The magnetization curve of the spin-(½, 2) XXZ comb with single-ion anisotropy

Each cell n ∈ ℤ has spins aₙ and bₙ of lengths ½ and 2 (ħ = 1), and

H = H₀ − h Sᶻ_total, with H₀ = Σₙ [aˣₙaˣₙ₊₁ + aʸₙaʸₙ₊₁ + 2 aᶻₙaᶻₙ₊₁ + 0.5 [aˣₙbˣₙ + aʸₙbʸₙ + (bᶻₙ)²] + aᶻₙbᶻₙ].

Bound M, the ground state's Sᶻ per cell, for h ≥ 0.

Bounds on energies, M and h are rounded outwards (lower ones down, upper ones up). Widths come from the printed bounds.

Let e(h) be the ground-state energy per cell. At h = 3.6, the translates of

K = aˣ₁aˣ₂ + aʸ₁aʸ₂ + 2 aᶻ₁aᶻ₂ + 0.5 (aˣ₁bˣ₁ + aʸ₁bʸ₁) + aᶻ₁bᶻ₁ + 0.5 (bᶻ₁)² − 2.75 aᶻ₁ − 0.85 aᶻ₂ − 3.6 bᶻ₁

add up to H. The lowest sectors of K begin at −2.052 for total Sᶻ = 0 (4 states), −4.597 for 1 (4), −6.2634 for 2 (3) and −5.5 for 3 (1). So e(3.6) ≥ −6.264.

Below, L ≤ e comes in the same way from clusters of up to seven spins, with optimized weights. These are separate certificates, which are not printed, and L(3.6) = −5.963 improves on the bound from K. A matrix-product state with ⟨H₀⟩ ≤ ε and magnetization m (both rounded safely) gives e ≤ U = ε − hm, rounded up. Reversing all spins shows that M ≥ 0 for h > 0. A ground state at h is a trial state at h′, so (h′ − h)M ≤ U(h) − L(h′), and the best h′ on each side gives the last column. A cluster certificate proves M = 2.5 for h > 5.082.

h | ε | m | U | L | proved M
0 | −0.8855 | 0 | −0.8855 | −0.928 | within ±0.38
0.4 | −0.8014 | 0.5 | −1.0014 | −1.034 | 0.18 to 0.60
0.8 | −0.7619 | 0.5496 | −1.2015 | −1.241 | 0.41 to 0.98
1.2 | −0.1777 | 1.1435 | −1.5499 | −1.593 | 0.77 to 1.51
1.6 | 0.2822 | 1.5 | −2.1178 | −2.152 | 1.31 to 1.65
2 | 0.6838 | 1.7059 | −2.728 | −2.776 | 1.44 to 2.02
2.4 | 1.3092 | 1.9963 | −3.4819 | −3.551 | 1.76 to 2.07
2.8 | 1.3563 | 2.0139 | −4.2826 | −4.347 | 1.88 to 2.11
3.2 | 1.4721 | 2.0525 | −5.0959 | −5.144 | 1.93 to 2.14
3.6 | 1.6146 | 2.0943 | −5.9248 | −5.963 | 1.97 to 2.19
4 | 1.7996 | 2.1429 | −6.772 | −6.806 | 2.03 to 2.25
4.4 | 2.0584 | 2.2044 | −7.6409 | −7.674 | 2.09 to 2.33
4.8 | 2.4813 | 2.296 | −8.5395 | −8.571 | 2.16 to 2.41
5.2 | 3.5 | 2.5 | −9.5 | −9.5 | 2.5

The trial magnetization rises at every step of this grid until it saturates.

At h = 2.4, the rows 2 and 3.6 give (−2.776 + 3.4819)/0.4 ≤ M ≤ (−3.4819 + 5.963)/1.2. That interval depends on the cluster (a run of sites in the order a₁, b₁, a₂, …) as follows. The row a₁b₁a₂ beats the −6.264 of K on the same cluster, because K has simple weights in place of the optimal ones.

best of up to three clusters of each length, by the sum of both L | L(2) | L(3.6) | M(2.4) | width, as a part of saturation | time
a₁b₁a₂ | −3.08 | −6.254 | 1.00 to 2.32 | 53% | 0.04 s
a₁…b₂ | −3.041 | −6.241 | 1.10 to 2.30 | 48% | 0.07 s
a₁…a₃ | −2.804 | −6.007 | 1.69 to 2.11 | 17% | 0.1 s
a₁…b₃ | −2.802 | −6.003 | 1.69 to 2.11 | 17% | 0.3 s
first table (up to 7 spins) | −2.776 | −5.963 | 1.76 to 2.07 | 12% | 1 s

The rounded table can't prove an exactly flat plateau, but it limits how wide one can be. A state of magnetization M has ⟨H₀⟩ ≥ L + hM for every row of the first table. To be a ground state it must lie at or below every trial energy, which is possible only between the fields listed here for chosen values of M.

M | ⟨H₀⟩ ≥ | lowest h | highest h
1/2 | −0.834 | (−0.834 + 0.8855)/0.5 ≥ 0.10 | (−0.1777 + 0.834)/(1.1435 − 0.5) ≤ 1.02
3/2 | 0.248 | (0.248 + 0.1777)/(1.5 − 1.1435) ≥ 1.19 | (0.6838 − 0.248)/(1.7059 − 1.5) ≤ 2.12